Barta bounds for the 1sσ level of SN²²⁺ at R = 0.08

An electron in ℝ³ has H = −½Δ − 16/r_A − 7/r_B in atomic units, with A and B fixed 0.08 apart. With ξ = (r_A+r_B)/0.08 and η = (r_B−r_A)/0.08, 1sσ is f(ξ)g(η), where f has no node and g has no node. We enclose its energy E without any integral.

Bounds are rounded outwards (lower ones down, upper ones up). Gaps come from the printed bounds.

The atomic ψ = exp(−16r_A) has Hψ/ψ = −128 − 7/r_B, which has no floor. With both cusps, exp(−16r_A − 7r_B) has Hψ/ψ = −305/2 − 112cos θ, where AB subtends θ at the electron, so −529/2 ≤ E ≤ −81/2.

For E = −(625/2)p², 2r_Ar_B(H−E) acts on fg as the sum of
X = −(ξ²−1)∂² − 2ξ∂ + p²(ξ²−1) − 1.84ξ and Y = −(1−η²)∂² + 2η∂ + p²(1−η²) − 0.72η.
X's lowest eigenvalue α and Y's lowest β grow with p and cancel at 1sσ, so α + β ≥ 0 at some p proves E ≥ −(625/2)p². By Barta's inequality they lie within the ranges of Xf/f and Yg/g for positive trial functions.

From below, take p = 0.83, t = (ξ−1)/(ξ+1) in [0,1), and f = (ξ+1)^(0.11) e^(−0.83ξ). Then Xf/f has the term (1.66×1.11 − 1.84)ξ ≥ 0.0026, and the rest is −0.293 − 0.012t, which runs from −0.293 at t = 0 to −0.305 at 1. Adding the ξ term's 0.0026, α ≥ −0.31.
Put g = exp(∫v dη) with v = 0.38 + 0.18η. Then Yg/g = 0.689 − 0.72η − 0.689η² − (1−η²)(0.324 + 0.137η + 0.032η²) + 2η(0.38 + 0.18η)
= 0.365 − 0.097η − 0.037η² + 0.137η³ + 0.032η⁴,
whose turning and end values are 0.320 at η = −1, 0.390 at −0.43, 0.326 at 0.53 and 0.400 at 1. So β ≥ 0.32, α + β ≥ 0.01, and E ≥ −(625/2)(0.83)² ≥ −215.3. Here and below, coefficients are shown rounded, but each step and value uses the exact ones.

From above, take p = 0.805, and f = (ξ+1)^(0.14) e^(−0.805ξ). Then Xf/f has the term (1.61×1.14 − 1.84)ξ ≤ −0.0046, and the rest is −0.365 − 0.020t, which runs from −0.365 at t = 0 to −0.385 at 1. Adding the ξ term's −0.0046, α ≤ −0.37.
Put g = exp(∫v dη) with v = 0.41 + 0.13η. Then Yg/g = 0.648 − 0.72η − 0.648η² − (1−η²)(0.298 + 0.107η + 0.017η²) + 2η(0.41 + 0.13η)
= 0.350 − 0.007η − 0.107η² + 0.107η³ + 0.017η⁴,
whose turning and end values are 0.160 at η = −1, 0.350 at −0.03, 0.333 at 0.62 and 0.360 at 1. So β ≤ 0.36, α + β ≤ −0.01, and E ≤ −(625/2)(0.805)² ≤ −202.5.

At p = 0.83, β's floor 0.32 becomes −0.36 without the coefficient 0.38 and −0.04 without the coefficient 0.18. Without (ξ+1)^(0.11), Xf/f would fall like −0.18ξ and give no bound.

Tuning p and the polynomials in the two exponents, of the listed degrees in t and η, gives these bounds on E. It starts from a fit to the finite-difference results below. The slack is how far the floors lie under α and β at the true p.
degrees | lower | upper | gap/(−E) | slack under α, β | time
0, 0 | −445 | −153 | 140% | 0.01, 1 | 4 ms
0, 1 | −265 | −194 | 34% | 0.01, 0.3 | 30 ms
1, 2 | −211.4 | −205.1 | 3.0% | 0.0004, 0.03 | 80 ms
1, 3 | −207.98 | −207.79 | 0.091% | 0.0004, 0.0006 | 60 ms
2, 4 | −207.93 | −207.80 | 0.063% | 1×10⁻⁵, 0.0005 | 70 ms
3, 6 | −207.8672 | −207.8660 | 0.00058% | 1×10⁻⁶, 4×10⁻⁶ | 0.1 s
4, 8 | −207.866518 | −207.866483 | 1.7×10⁻⁵% | <10⁻⁶, <10⁻⁶ | 0.1 s

Finite differences, uncertified, give E ≈ −207.866 and α = −β ≈ −0.3403. At degree 2, the best Yg/g touches its floor at −1.00 (weight 0.18) and 0.55 (weight 0.82), the weights being the Lagrange multipliers of the search for the highest floor. As a distribution these have ⟨η⟩ = 0.27 and ⟨η²⟩ = 0.43, against the true 0.26 and 0.37.